Six protons in the 0h11/2 shell with a quadrupole force: bounds on the lowest I = 0 level

Six protons occupy one j = 11/2 orbit, a finite basis of 12 states. In MeV,
H = −n₀ − 0.76 n₂ − 0.27 n₄ + 0.26 n₆ + 0.51 n₈ + 0.05 n₁₀,
where n_J counts the pairs of angular momentum J = 0, 2, …, 10. The pair energies are those of a pure quadrupole–quadrupole attraction, rounded. Bound E, the lowest of the three levels with total spin I = 0.

Bounds are rounded outwards (lower ones down, upper ones up), and the certificate's collected terms down. Gaps and percentages come from the printed numbers.

⟨H⟩ depends only on the mean n_J ≥ 0, so minimizing it under any conditions that every state obeys bounds E from below. There are 6·5/2 = 15 pairs, so E ≥ 15·(−1) = −15. Written as a sum over pairs, I² fixes X = 6 n₂ + 20 n₄ + 42 n₆ + 72 n₈ + 110 n₁₀ at I(I + 1) + 6·4·j(j + 1) = 858. These sum rules give −6.81, at n₀ = 36/5 and n₁₀ = 39/5.

The square of the rank-k multipole operator (k = 2, …, 11) can't be negative. Recoupled into pairs, it is G_k = 6 + 2 Σ R_k(J) n_J ≥ 0, with R_k(J) = −12{11/2 11/2 J; 11/2 11/2 k} (a 6j symbol). With v particles unpaired (the seniority), the quasi-spin Casimir gives n₀ = (6 − v)(8 − v)/24. The levels divide into 1 with v = 0, 1 with v = 4 and 1 with v = 6, so n₀ ≤ 2.

Of these 11 inequalities the minimum violates six. Each step imposes the violated one that raises the bound most. Only the closest runners-up are named, and bounds come from the unrounded minima.
1. G₃ = 6 − (6006 n₀ + 3198 n₂ − 1058 n₄ − 2730 n₆ + 294 n₈ + 2574 n₁₀)/3003 is −15.1 there. Imposing G₃ ≥ 0 gives E ≥ −3.11, at n₂ ≈ 2.358, n₄ ≈ 6.075 and n₁₀ ≈ 6.567. In its place, G₁₁ (which was −8.4) would give −3.64, G₅ (which was −14) would give −5.54 and n₀ ≤ 2 would give −5.81.
2. G₄ = 6 + (6006 n₀ + 1614 n₂ − 2593 n₄ − 525 n₆ + 2373 n₈ − 2871 n₁₀)/3003 is −4.26 there. Imposing G₄ ≥ 0 gives E ≥ −2.53, at n₀ ≈ 2.1243, n₄ ≈ 4.6242, n₆ ≈ 2.0904 and n₁₀ ≈ 6.1611. In its place, G₁₀ (which was −0.071) would give −3.11.
3. G₅ = 6 − (14586 n₀ − 102 n₂ − 5695 n₄ + 4953 n₆ − 2445 n₈ + 4851 n₁₀)/7293 is −0.155 there. Imposing G₅ ≥ 0 gives E ≥ −2.52, at n₀ ≈ 1.94, n₂ ≈ 0.346, n₄ ≈ 4.40, n₆ ≈ 2.17 and n₁₀ ≈ 6.15. In its place, G₁₁ (which was −0.030) would give −2.52.
Now all 11 hold. For a certificate, subtract the conditions with rounded multipliers, collect terms, and give all 15 pairs the lowest coefficient:
H ≥ H − 0.416 G₃ − 0.188 G₄ − 0.033 G₅ − 0.00987 (X − 858)
≥ 4.6464 − 0.4780 n₀ − 0.4778 n₂ − 0.4774 n₄ − 0.4775 n₆ − 0.3196 n₈ − 0.4775 n₁₀
≥ 4.6464 − 15·0.4780 ≥ −2.53. The unrounded certificate, which isn't printed, proves the stronger −2.52.
Leaving out one group at a time, the linear program falls to −5.81 without the odd-rank G_k and to −3.11 without the even-rank G_k, and can spare seniority.

Trial states in this sector bound E from above. The one of seniority 0, with n_J ≈ 2.00, 1.00, 1.80, 2.60, 3.40, 4.20, gives E ≤ −0.62. The best I = 0 vector in 58 determinants (10 ms), with n_J ≈ 1.79, 0.77, 2.89, 2.35, 2.50, 4.70, gives E ≤ −1.037. (A state of greatest G₂ does as well, to two decimals.) The best vector's excess of 1.493 MeV over −2.53 comes from the certificate's terms (multiplier times value in the unrounded state), led by 0.188·4.57 for G₄ (58%), 0.1584·2.50 for n₈ (27%) and 0.416·0.479 for G₃ (13%).

For O of the form a†a†a† (T1) or a†a†a (T2), the three-body terms of O†O + OO† ≥ 0 cancel, which leaves 28 matrix conditions on the n_J, of size ≤ 6. Step 3 violates 19, above all T2 at rank 5/2. That one implies 23 n₀ + 57 n₂ + 22 n₄ + 3 n₆ + 167 n₈ − 102 n₁₀ ≥ 0, where step 3 has −460, and this cut alone gives −2.04. With all 28, a minimum (uncertified) has n_J ≈ 1.76, 0.88, 2.83, 2.35, 2.42, 4.75.
conditions | E ≥ | gap | time
sum rules | −6.81 | 243% | <1 ms
linear program | −2.52 | 63% | 1 ms
+ T1 | −1.31 | 12% | 20 ms
+ T2 | −1.110 | 3.1% | 60 ms
Gaps to the upper bound are shares of the 2.371 MeV of binding below 1.334, the mean energy of all states. So −1.110 ≤ E ≤ −1.037 MeV, with the lower bound from the T2 row, whose own certificate isn't printed.

Adding ⟨H⟩ ≤ −1.03 and extremizing each n_J encloses its mean in the true lowest state.
J | linear program | + T1, T2
0 | 0.00 to 2.00 | 1.21 to 1.91
2 | 0.00 to 4.37 | 0.75 to 1.71
4 | 0.00 to 5.91 | 2.36 to 3.27
6 | 0.00 to 5.22 | 1.97 to 2.65
8 | 0.00 to 3.94 | 2.33 to 2.62
10 | 4.38 to 6.16 | 4.64 to 4.76
An average state has n₀ = 5/22, so the lowest one has at least 5.3 times as many J = 0 pairs.